19 + 1 unequal charges on the sphere S² with the long-range repulsion −r

20 classical particles lie on the unit sphere in ℝ³: 19 of kind A with charge q = 1 and 1 of kind B with charge q = 10. A pair at chord distance r has the energy qq′ times −r. Enclose the lowest total energy E₀.

Bounds are rounded outwards (lower ones down, upper ones up) after allowing for numerical error, which can move even a round value. Unless stated otherwise, gaps come from the printed bounds.

With t = x·y = 1 − r²/2, two unit charges have f(t) = −(2 − 2t)^(1/2). The zonal polynomials of S² are P₁ = t, P₂ = (3t² − 1)/2, P₃ = (5t³ − 3t)/2, P₄ = (35t⁴ − 30t² + 3)/8, … By the addition theorem, Σ_ij z_i z_j P_k(t_ij) ≥ 0 for any weights z.

First take z = q. Then any h = Σ c_k P_k ≤ f with c₁, c₂, … ≥ 0 gives E₀ ≥ [841c₀ − 119h(1)]/2, as Σq = 29 and Σq² = 119. That is the Delsarte–Yudin problem for M = 841/119 ≈ 7.067 equal particles. If their low multipoles vanished, a particle's partners would have Σ t^j = M⟨t^j⟩ − 1, with the uniform average ⟨t^j⟩, that is −1, 1.3557, −1, 0.4134, … The best h of degree m touches f at the nodes t of their Gauss or Radau rule, with weights w, and proves 59.5 Σ w f. The table uses the unrounded t and w.
m | t (w) | f(t) | lower bound
1 | −0.165 (6.07) | −1.526 | −551.1
2 | −1 (1.33), 0.070 (4.73) | −2.000, −1.364 | −542.8
3 | −0.797 (2), 0.145 (4.07) | −1.896, −1.307 | −541.9

A single h touches f at the same t for all pairs, whatever their charges. Instead give pairs of the kinds a and b their own h_ab = c_ab + Σ G_k[a, b] P_k ≤ f. If the matrices G_k are positive semidefinite, each multipole term T_k = ½ Σ_ij q_i q_j G_k[a_i, a_j] P_k(t_ij) is nonnegative, and E is a constant plus Σ_pairs qq′(f − h_ab) + Σ T_k. A certificate of degree 4, checked in interval arithmetic, is
h_AA = −1.34192 + 0.7853 P₁ + 0.1653 P₂ + 0.0612 P₃ + 0.0231 P₄
h_AB = −1.39753 + 0.649 P₁ + 0.035 P₂ − 0.0182 P₃ − 0.0068 P₄
The lone B has no pair of its own, and G_k[B, B] = 0.5364, 0.0075, 0.0055, 0.0021. The G_k pass an exact positivity test, with determinants 3.4×10⁻⁵, 1.5×10⁻⁵, 5.4×10⁻⁶, 2.3×10⁻⁶. The constant is qq′c_ab for each pair, less ½q² Σ_k G_k[a, a] for each particle:
E₀ ≥ 171 × (−1.34192) + 190 × (−1.39753) − 9.5 × 1.0349 − 50 × 0.5515 = −532.40557.

Semidefinite programs give the best certificates. The middle columns are the dual optimum's nearest shell with at least 0.05 partners, as t (partners), and are uncertified.
degree | A around A | A around B | lower bound | seconds
1 | 0.125 (18) | −0.414 (19) | −545.7 | 0.07
2 | 0.416 (14.73) | −0.45 (19) | −537.00 | 0.09
4 | 0.683 (8.29) | −0.295 (14.82) | −532.385 | 0.1
5 | 0.737 (6.58) | −0.224 (12.55) | −531.892 | 0.2
7 | 0.789 (4.84) | −0.192 (11.23) | −531.6354 | 0.3
12 | 0.799 (4.41) | −0.18 (10.7) | −531.6042 | 0.6
20 | 0.8 (4.36) | −0.179 (10.66) | −531.6029 | 0.9

The best of 800 numerical descents (point group C1) has its nearest pairs in these ranges (up to four in a row).
pairs | t (partners) | energy of all such pairs
A around A | 0.85 to −0.52 (15.68), −0.6 (1.16), −0.89 to −0.9 (1.16) | −211.89350
A around B | −0.18 to −0.19 (11), −0.73 to −0.74 (7), −1 (1) | −319.68817
So −531.6029 ≤ E₀ ≤ −531.5816. Relative to the correlation energy (the 50.25 saved over random positions), the gap is 21% with a single h of degree 3, and with matrices 28% at degree 1, 11% at 2, 1.6% at 4, 0.62% at 5, 0.11% at 7, 0.045% at 12 and 0.042% at 20.

From unrounded values, the last gap comes from f − h on AA pairs (46%), T₉ (12%), f − h on AB pairs (8%), T₅ (8%) and other terms, each no larger (26% in all). In the degree-20 certificate, the top eigenvectors of G₁, G₂, …, times the charges, weight a B 8.16, 1.78, −2.61, −1.33, 1.79 times as much as an A, against the charge ratio 10.